29 free fermions in a tetromino

A · ·
B C D

A to D are unit squares. Spinless fermions fill the lowest 29 levels λₙ of the continuum −∇² in their union, which has hard walls. Bound each level and the total energy. Which level is sin πx sin πy?

Bounds are rounded outwards (lower ones down, upper ones up). Gaps and percentages come from the printed bounds.

With area 4, the Li–Yau bound on the sum is 2π×29²/4 ≥ 1321. Cutting the region into rectangles, and freeing each side that isn't entirely wall, lowers every level. A rectangle's levels are π² times the sum of (half-waves/length)² along x and y:

piece | size | hard on | levels/π²
AB | 1×2 | left, bottom, top | (1/2)² + (1/2)² = 1/2; (1/2)² + 1 = 5/4; (1/2)² + (3/2)² = 5/2; (3/2)² + (1/2)² = 5/2; (3/2)² + 1 = 13/4; (1/2)² + 2² = 17/4; (3/2)² + (3/2)² = 9/2; (3/2)² + 2² = 25/4; (1/2)² + (5/2)² = 13/2; (5/2)² + (1/2)² = 13/2; (5/2)² + 1 = 29/4; (3/2)² + (5/2)² = 17/2; (5/2)² + (3/2)² = 17/2; (1/2)² + 3² = 37/4; (5/2)² + 2² = 41/4; too high: (3/2)² + 3² = 45/4
CD | 2×1 | right, bottom, top | (1/4)² + 1 = 17/16; (3/4)² + 1 = 25/16; (5/4)² + 1 = 41/16; (1/4)² + 2² = 65/16; (7/4)² + 1 = 65/16; (3/4)² + 2² = 73/16; (5/4)² + 2² = 89/16; (9/4)² + 1 = 97/16; (7/4)² + 2² = 113/16; (11/4)² + 1 = 137/16; (1/4)² + 3² = 145/16; (9/4)² + 2² = 145/16; (3/4)² + 3² = 153/16; (5/4)² + 3² = 169/16; too high: (11/4)² + 2² = 185/16

Hard partitions raise every level:

piece | size | levels/π²
A | 1×1 | 1 + 1 = 2; 1 + 2² = 5; 2² + 1 = 5; 2² + 2² = 8; 1 + 3² = 10; 3² + 1 = 10; too high: 2² + 3² = 13
BCD | 3×1 | (1/3)² + 1 = 10/9; (2/3)² + 1 = 13/9; 1 + 1 = 2; (4/3)² + 1 = 25/9; (5/3)² + 1 = 34/9; (1/3)² + 2² = 37/9; (2/3)² + 2² = 40/9; 1 + 2² = 5; 2² + 1 = 5; (4/3)² + 2² = 52/9; (7/3)² + 1 = 58/9; (5/3)² + 2² = 61/9; 2² + 2² = 8; (8/3)² + 1 = 73/9; (1/3)² + 3² = 82/9; (2/3)² + 3² = 85/9; (7/3)² + 2² = 85/9; 1 + 3² = 10; 3² + 1 = 10; (4/3)² + 3² = 97/9; (8/3)² + 2² = 100/9; (5/3)² + 3² = 106/9; (10/3)² + 1 = 109/9; too high: 2² + 3² = 13

Crouzeix–Raviart levels μₙ on triangles of diameter at most h give 1/λₙ ≤ 1/μₙ + (0.1893h)² (Liu). This proves λ₃₂ ≥ 126, which lets the Lehmann–Goerisch method turn 31 piecewise polynomial Ritz functions into lower bounds. Level by level, there are four lower bounds and two upper ones:

n | ≥ cut | ≥ enclosing 3×2 box | ≥ Liu | ≥ Lehmann | ≤ Ritz | ≤ partitioned
1 | 4.9 | 3.5 | 9.3 | 9.4059 | 9.4060 | 11.0
2 | 10.4 | 6.8 | 12.2 | 12.2921 | 12.2922 | 14.3
3 | 12.3 | 10.9 | 16.1 | 16.1539 | 16.1540 | 19.8
4 | 15.4 | 12.3 | 19.7 | 19.7392 | 19.7393 | 19.8
5 | 24.6 | 14.2 | 26.3 | 26.3858 | 26.3859 | 27.5
6 | 24.6 | 19.7 | 30.9 | 31.0666 | 31.0668 | 37.3
7 | 25.2 | 20.0 | 35.6 | 35.7946 | 35.7948 | 40.6
8 | 32.0 | 23.3 | 40.6 | 40.8573 | 40.8574 | 43.9
9 | 40.0 | 26.5 | 42.9 | 43.2045 | 43.2046 | 49.4
10 | 40.0 | 27.4 | 45.6 | 45.8580 | 45.8581 | 49.4
11 | 41.9 | 29.8 | 49.1 | 49.3480 | 49.3481 | 49.4
12 | 44.4 | 32.0 | 49.1 | 49.3480 | 49.3481 | 49.4
13 | 45.0 | 37.2 | 54.5 | 54.8141 | 54.8142 | 57.1
14 | 54.8 | 39.7 | 59.8 | 60.2062 | 60.2064 | 63.7
15 | 59.8 | 40.5 | 63.3 | 63.7921 | 63.7923 | 66.9
16 | 61.6 | 41.9 | 68.3 | 68.7877 | 68.7879 | 79.0
17 | 64.1 | 43.8 | 71.2 | 71.8073 | 71.8075 | 79.0
18 | 64.1 | 49.3 | 78.4 | 78.9568 | 78.9569 | 80.1
19 | 69.7 | 49.3 | 78.4 | 79.1426 | 79.1429 | 90.0
20 | 71.5 | 49.6 | 88.0 | 89.0222 | 89.0226 | 93.3
21 | 83.8 | 56.2 | 89.0 | 89.8571 | 89.8576 | 93.3
22 | 83.8 | 57.0 | 91.2 | 92.2244 | 92.2249 | 98.7
23 | 84.5 | 61.6 | 94.4 | 95.4054 | 95.4059 | 98.7
24 | 89.4 | 62.7 | 97.6 | 98.6953 | 98.6962 | 98.7
25 | 89.4 | 63.6 | 97.6 | 98.6956 | 98.6963 | 98.7
26 | 91.2 | 66.0 | 98.9 | 99.9574 | 99.9587 | 106.4
27 | 94.3 | 66.8 | 104.0 | 105.0808 | 105.0830 | 109.7
28 | 101.1 | 71.5 | 107.1 | 108.3370 | 108.3397 | 116.3
29 | 104.2 | 72.6 | 114.1 | 115.4019 | 115.4088 | 119.6

Below, bracketing sums the cut and partitioned columns, and the finer Liu row and the last row sum theirs. The other rows are separate runs. Rows with a polynomial degree use Lehmann–Goerisch and Ritz, on meshes that are plain or graded towards the re-entrant corners. Liu's totals are compared with the last upper bound.

method | size | total ≥ | total ≤ | gap/upper | time
bracketing | 2 and 2 pieces | 1628 | 1961 | 17% | –
Liu, h = 0.18 | 728 edges | 1635 | – | 12% | 0.2 s
Liu, h = 0.044 | 12128 edges | 1833 | – | 0.90% | 3.8 s
degree 2 | 217 functions | no bound, as Ritz value 31 is 128.2 | 1918 | – | 20 ms
degree 3 | 517 functions | 1833 | 1854 | 1.1% | 60 ms
degree 3, graded | 619 functions | 1836 | 1853 | 0.92% | 70 ms
degree 5, graded | 2081 functions | 1849.637 | 1849.658 | 0.0011% | 0.2 s

The function sin πx sin πy vanishes on every grid line, so 2π² = 19.739… is an exact level. Only the enclosure of λ₄ contains it, so it is that level, and simple. It has 4 nodal domains, which is all that Courant's theorem allows.